Order of two Bloch levels at k = (0, 1/2, −1/2) in a triclinic lattice with space group P1̄

A particle in the infinite continuum has H = −∇² + V, with

V = 0.5 C₁ − 0.3 C₂ + 0.3 C₃
C₁ = cos x
C₂ = cos z
C₃ = cos(x − y)

The coordinates are the phases bᵢ·r of the cell's reciprocal basis, so ∇² = ∂x² + 0.5∂x∂y + 0.25∂x∂z + 1.25∂y² + 0.75∂y∂z + 1.5∂z², with energies in units of ħ²b₁²/2m. Reciprocal vectors G = (h, j, l) have integer entries, and |G|² = h² + 0.5hj + 0.25hl + 1.25j² + 0.75jl + 1.5l².

At Bloch vector k = (0, 1/2, −1/2), sector A is odd under (x, y, z) → (−x, −y, −z). Sector B is even under (−x, −y, −z). Bound their lowest levels, E_A and E_B, and Δ = E_B − E_A.

Bounds are rounded outwards (lower ones down, upper ones up). Percentages, and bounds on Δ for this V, come from the printed numbers.

Term by term, V ≥ v = −(0.5×1 + 0.3×1 + 0.3×1) = −1.1.

Sector A has symmetrized waves of kinetic energy 0.5, 0.875, 1.375, …, of which ten are needed.

function | kinetic energy t | mean square
f₁ = sin(y/2 − z/2) | 0.5 | 1/2
f₂ = sin(y/2 + z/2) | 0.875 | 1/2
f₃ = sin(x − y/2 + z/2) | 1.375 | 1/2
f₄ = sin(x − y/2 − z/2) | 1.5 | 1/2
f₅ = sin(x + y/2 − z/2) | 1.625 | 1/2
f₆ = sin(x − 3y/2 + z/2) | 3 | 1/2
f₇ = sin(y/2 − 3z/2) | 3.125 | 1/2
f₈ = sin(2x − y/2 + z/2) | 4.25 | 1/2
f₉ = sin(x − y/2 + 3z/2) | 4.25 | 1/2
f₁₀ = sin(2x − 3y/2 + z/2) | 5.375 | 1/2

C₁f₁ = −(1/2) f₃ + (1/2) f₅
C₂f₁ = (1/2) f₂ + (1/2) f₇
C₃f₁ = (1/2) f₄ − (1/2) f₆
Vf₁ = −0.15 f₂ − 0.25 f₃ + 0.15 f₄ + 0.25 f₅ − 0.15 f₆ − 0.15 f₇
C₁f₃ = −(1/2) f₁ + (1/2) f₈
C₂f₃ = (1/2) f₄ + (1/2) f₉
C₃f₃ = (1/2) f₂ + (1/2) f₁₀
Vf₃ = −0.25 f₁ + 0.15 f₂ − 0.15 f₄ + 0.25 f₈ − 0.15 f₉ + 0.15 f₁₀

So f₁ has energy θ = 0.5, and squared couplings (after normalization) w₂ = 0.15² = 0.0225, w₃ = 0.25² = 0.0625, w₄ = 0.15² = 0.0225, w₅ = 0.25² = 0.0625, w₆ = 0.15² = 0.0225 and w₇ = 0.15² = 0.0225. Orthogonal to f₁ and f₃, H ≥ t + v ≥ 0.875 − 1.1 = −0.225. So E = −0.267 is a lower bound if the Schur complement of H − E on f₁ and f₃ is nonnegative. Each other function lowers that by at most the product of its couplings over t + v − E, which leaves 1/2 × [[a, b], [b, c]], with
a = 0.767 − 0.0225/0.042 − 0.0225/0.667 − 0.0625/0.792 − 0.0225/2.167 − 0.0225/2.292 ≥ 0.0984
c = 1.642 − 0.0225/0.042 − 0.0225/0.667 − 0.085/3.417 − 0.0225/4.542 ≥ 1.0427
|b| = |−0.25 + 0.0225/0.042 + 0.0225/0.667| ≤ 0.3195
As a > 0 and ac ≥ b², E_A ≥ −0.267. From above, f₁ + u f₃ has energy (0.5 − 0.5 u + 1.375 u²)/(1 + u²), and u = 0.27 gives E_A ≤ 0.434.

Sector B starts at t = 0.5, 0.875, 1.375, …, of which ten are needed.

function | t | mean square
g₁ = cos(y/2 − z/2) | 0.5 | 1/2
g₂ = cos(y/2 + z/2) | 0.875 | 1/2
g₃ = cos(x − y/2 + z/2) | 1.375 | 1/2
g₄ = cos(x − y/2 − z/2) | 1.5 | 1/2
g₅ = cos(x + y/2 − z/2) | 1.625 | 1/2
g₆ = cos(x − 3y/2 + z/2) | 3 | 1/2
g₇ = cos(y/2 − 3z/2) | 3.125 | 1/2
g₈ = cos(2x − y/2 + z/2) | 4.25 | 1/2
g₉ = cos(x − y/2 + 3z/2) | 4.25 | 1/2
g₁₀ = cos(2x − 3y/2 + z/2) | 5.375 | 1/2

C₁g₁ = (1/2) g₃ + (1/2) g₅
C₂g₁ = (1/2) g₂ + (1/2) g₇
C₃g₁ = (1/2) g₄ + (1/2) g₆
Vg₁ = −0.15 g₂ + 0.25 g₃ + 0.15 g₄ + 0.25 g₅ + 0.15 g₆ − 0.15 g₇
C₁g₃ = (1/2) g₁ + (1/2) g₈
C₂g₃ = (1/2) g₄ + (1/2) g₉
C₃g₃ = (1/2) g₂ + (1/2) g₁₀
Vg₃ = 0.25 g₁ + 0.15 g₂ − 0.15 g₄ + 0.25 g₈ − 0.15 g₉ + 0.15 g₁₀

Here θ = 0.5, and w₂ = 0.15² = 0.0225, w₃ = 0.25² = 0.0625, w₄ = 0.15² = 0.0225, w₅ = 0.25² = 0.0625, w₆ = 0.15² = 0.0225 and w₇ = 0.15² = 0.0225. Keeping g₁ and g₃, with E = −0.291 below 0.875 − 1.1:
a = 0.791 − 0.0225/0.066 − 0.0225/0.691 − 0.0625/0.816 − 0.0225/2.191 − 0.0225/2.316 ≥ 0.3209
c = 1.666 − 0.0225/0.066 − 0.0225/0.691 − 0.085/3.441 − 0.0225/4.566 ≥ 1.2628
|b| = |0.25 + 0.0225/0.066 + 0.0225/0.691| ≤ 0.6235
As a > 0 and ac ≥ b², E_B ≥ −0.291. From above, g₁ + u g₃ has energy (0.5 + 0.5 u + 1.375 u²)/(1 + u²), and u = −0.27 gives E_B ≤ 0.434.

So far −0.725 ≤ Δ ≤ 0.701, which leaves the order open. Now let P project on a sector's n functions of least kinetic energy, listed above or not. Ritz's upper bound ignores the rest. Schur's lower bound keeps the couplings to them, but lowers V to −1.1 among them. Aronszajn's lowers W = V + 1.1 ≥ 0 to WP(PWP)⁻¹PW, and also bounds the second level, which Temple's inequality needs.

sector | n | Ritz (upper) | Schur | Aronszajn | Temple | (upper − best lower)/splitting | time
A | 1 | 0.50 | −0.27 | −0.24 | no bound | 802% | 4 ms
A | 3 | 0.41 | 0.17 | 0.21 | no bound | 217% | 4 ms
A | 7 | 0.356 | 0.327 | 0.328 | 0.216 | 30% | 4 ms
A | 17 | 0.3385 | 0.3370 | 0.3371 | 0.3255 | 1.5% | 5 ms
A | 38 | 0.337410 | 0.337383 | 0.337383 | 0.336903 | 0.029% | 8 ms
A | 85 | 0.33738659 | 0.33738657 | 0.33738657 | 0.33738617 | 2.2×10⁻⁵% | 18 ms
B | 1 | 0.50 | −0.27 | −0.24 | no bound | 802% | 4 ms
B | 3 | 0.37 | 0.03 | 0.10 | −2.74 | 293% | 4 ms
B | 7 | 0.265 | 0.236 | 0.238 | 0.156 | 29% | 4 ms
B | 17 | 0.2470 | 0.2446 | 0.2447 | 0.2319 | 2.5% | 5 ms
B | 38 | 0.245161 | 0.245125 | 0.245126 | 0.244679 | 0.038% | 8 ms
B | 85 | 0.24512953 | 0.24512950 | 0.24512950 | 0.24512892 | 3.3×10⁻⁵% | 18 ms

Hence −0.09225709 ≤ Δ ≤ −0.09225704, and B is lower. Among all the levels at this k (uncertified), E_A is band 2 and E_B is band 1.

First-order perturbation theory gives Δ = 0, missing the splitting. Second order gives 0.5 − 0.0225/0.375 − 0.0625/0.875 − 0.0225/1 − 0.0625/1.125 − 0.0225/2.5 − 0.0225/2.625 ≈ 0.273 for A, which is provably too low, by about 70% of |Δ|. For B it gives 0.5 − 0.0225/0.375 − 0.0625/0.875 − 0.0225/1 − 0.0625/1.125 − 0.0225/2.5 − 0.0225/2.625 ≈ 0.273, which is provably too high, by about 30% of |Δ|.

With λV in place of V, second order predicts Δ ≈ 0 at every λ.

λ | certified Δ
−1 | [0.0922, 0.0923]
0.25 | [−0.00233, −0.00232]
0.5 | [−0.0167, −0.0166]
1 | [−0.0923, −0.0922]
2 | [−0.325, −0.324]
4 | [−0.783, −0.782]